Casimir inequalities for a spin-½ Heisenberg strip with three sites, two triangles and one square per cell

Each cell n ∈ ℤ has spins aₙ, bₙ and cₙ of length ½ (ħ = 1), and

H = Σₙ [aₙ·bₙ + aₙ·cₙ + aₙ·aₙ₊₁ + bₙ·cₙ₊₁ + cₙ·aₙ₊₁ + cₙ·bₙ₊₁].

Bound the ground-state energy per cell, e, in exact rationals by adding angular momenta.

Bounds and percentage ranges are rounded outwards (lower ends down, upper ends up). The gap and percentages come from the printed bounds.

Averaged over n, let x = ⟨aₙ·bₙ⟩, y = ⟨aₙ·cₙ⟩, z = ⟨aₙ·aₙ₊₁⟩, u = ⟨bₙ·cₙ₊₁⟩, v = ⟨cₙ·aₙ₊₁⟩ and w = ⟨cₙ·bₙ₊₁⟩, so that e = x + y + z + u + v + w. A block here is two groups of spins, with one coupling inside each and one between them. The pairs in a group of total length A add up to [A(A + 1) − Σs(s + 1)]/2, and groups of lengths A ≥ B have a scalar product in [−B(A + 1), AB]. A block's lowest level is a linear inequality on the means, and a linear program combines these.

Single bonds give x ≥ −3/4, y ≥ −3/4, z ≥ −3/4, u ≥ −3/4, v ≥ −3/4 and w ≥ −3/4, so e ≥ −3/4 − 3/4 − 3/4 − 3/4 − 3/4 − 3/4 = −9/2 = −4.5.

Blocks of three spins:
- b₁·(a₁ + c₂) ≥ −½×(1 + 1), so x + u ≥ −1 (the last optimum had −3/2).
- b₂·(c₁ + a₂) ≥ −½×(1 + 1), so x + w ≥ −1 (was −3/2).
- (a₁ + c₁ + a₂)² ≥ 3/4 (spin ½ or more) puts its three pairs' sum at or above (3/4 − 3×3/4)/2, so y + z + v ≥ −3/4 (was −9/4).
- c₂·(b₁ + b₃) ≥ −½×(1 + 1), so u + w ≥ −1 (was −3/2).
Then e = (1/2)(x + u) + (1/2)(x + w) + (y + z + v) + (1/2)(u + w) ≥ −1/2 − 1/2 − 3/4 − 1/2 = −9/4 = −2.25. An optimal point is x = −1/2, y = −1/2, z = −1/2, u = −1/2, v = 1/4, w = −1/2.

Blocks of four spins:
- b₂·(c₁ + a₂ + c₃) ≥ −½×(3/2 + 1), so x + u + w ≥ −5/4 (was −3/2).
Then e = (x + u + w) + (y + z + v) ≥ −5/4 − 3/4 = −2. An optimal point is x = −1/4, y = 0, z = −1/2, u = −3/4, v = −1/4, w = −1/4. Such blocks of five or six gain nothing in x, y, z, u, v and w alone.

Bring in the uncoupled p = ⟨aₙ·cₙ₊₁⟩ and q = ⟨cₙ·cₙ₊₂⟩, which must cancel in the end:
- a₂·(a₁ + b₂ + c₂ + a₃) ≥ −½×(2 + 1), so x + y + 2z ≥ −3/2.
- With c₁ + a₂ + c₃ of length ½ or 3/2, 3 b₂·(c₁ + a₂ + c₃) + c₁·a₂ + c₁·c₃ + a₂·c₃ is at least −9/4 − 3/4 = −3 or −15/4 + 3/4 = −3, so 3x + 3u + v + 3w + p + q ≥ −3.
- c₂·(b₁ + a₂ + b₃) ≥ −½×(3/2 + 1), so y + u + w ≥ −5/4.
- With c₁ + a₂ of length 0 or 1, −2 c₃·(c₁ + a₂) + c₁·a₂ is at least 0 − 3/4 = −3/4 or −1 + 1/4 = −3/4, so v − 2p − 2q ≥ −3/4.
Then e = (1/5)(x + y + 2z) + (4/15)(3x + 3u + v + 3w + p + q) + (3/5)(y + z + v) + (1/5)(y + u + w) + (2/15)(v − 2p − 2q) ≥ −3/10 − 4/5 − 9/20 − 1/4 − 1/10 = −19/10 = −1.9. An optimal point is x = −1/4, y = −7/20, z = −9/20, u = −7/20, v = 1/20, w = −11/20, p = 1/4, q = 3/20.

All two-group blocks of up to six among nine consecutive spins (ordered a₁, b₁, c₁, a₂, …), with 24 unknowns, give e ≥ −1.7997 from 20 inequalities, a separate certificate that is not printed. The uncoupled p and q were picked with hindsight, by trying subsets of the means in this program's certificate.

From above, take products of blocks in which two groups at full length are coupled to their least total spin. The projection theorem gives the moments, and a bond between blocks has their product. Periods of 1, 2 and 3 cells were searched.
- Single spins, repeated every two cells: point a₁, b₂, c₂ up and b₁, c₁, a₂ down. Then x = −1/4, y = −1/4, z = −1/4, u = −1/4, v = 1/4 and w = −1/4, so e ≤ −1.
- Pairs, repeated every two cells: couple a₁ with b₁ to a singlet, so that ⟨a₁·b₁⟩ = −3/4; likewise c₁ with b₂; likewise a₂ with c₂. Then x = (−3/4 + 0)/2 = −3/8, y = (0 − 3/4)/2 = −3/8, z = 0, u = 0, v = 0 and w = (−3/4 + 0)/2 = −3/8, so e ≤ −9/8 = −1.125.
- Up to four spins, repeated every two cells: couple a₁ + c₂ (spin 1) with b₁ + a₂ (spin 1) to a singlet, so that, for example, ⟨a₁·b₁⟩ = −1/2; couple c₁ with b₂ to a singlet, so that ⟨c₁·b₂⟩ = −3/4. Then x = (−1/2 + 0)/2 = −1/4, y = (0 − 1/2)/2 = −1/4, z = (−1/2 + 0)/2 = −1/4, u = (−1/2 + 0)/2 = −1/4, v = 0 and w = (−3/4 + 0)/2 = −3/8, so e ≤ −11/8 = −1.375.

Numerically, weighted clusters of 13 spins certify e ≥ −1.672 (1 s for the best cluster tried), and a matrix-product state of bond dimension 32 certifies e ≤ −1.618 (1 s). The gap between the rational bounds −1.7997 (from all two-group blocks) and −11/8 is 0.425, about 26% of |e| ≈ 1.618. By the numerical bounds, the rational lower bound's own error is 30 to 43% of that gap.

The matrix-product state has x = −0.345, y = −0.370, z = −0.309, u = −0.424, v = 0.149, w = −0.319, p = 0.189 and q = 0.143 (uncertified). Its excess over −19/10 is the sum of each inequality's slack times its multiplier:

inequality | slack | multiplier | product
x + y + 2z ≥ −3/2 | 0.167 | 1/5 | 0.033
3x + 3u + v + 3w + p + q ≥ −3 | 0.217 | 4/15 | 0.058
y + z + v ≥ −3/4 | 0.220 | 3/5 | 0.132
y + u + w ≥ −5/4 | 0.137 | 1/5 | 0.027
v − 2p − 2q ≥ −3/4 | 0.235 | 2/15 | 0.031

These products, from the rounded means, add up to 0.281.

With coupling J on the w bonds, e = x + y + z + u + v + Jw. Keep to coupled pairs. Other blocks then matter too:
- (c₁ + a₂ + b₂)² ≥ 3/4 (spin ½ or more) puts its three pairs' sum at or above (3/4 − 3×3/4)/2, so x + v + w ≥ −3/4.
- a₂·(a₁ + a₃) ≥ −½×(1 + 1), so z ≥ −1/2.

J | optimal x, y, z, u, v, w | e ≥
0 to 1 | −5/12, −1/4, −5/12, −7/12, −1/12, −1/4 | −7/4 − (1/4)J
1 to 2 | −1/4, −1/4, −1/2, −1/2, 0, −1/2 | −3/2 − (1/2)J
2 to 4 | −1/4, −1/4, −1/2, −1/4, 1/4, −3/4 | −1 − (3/4)J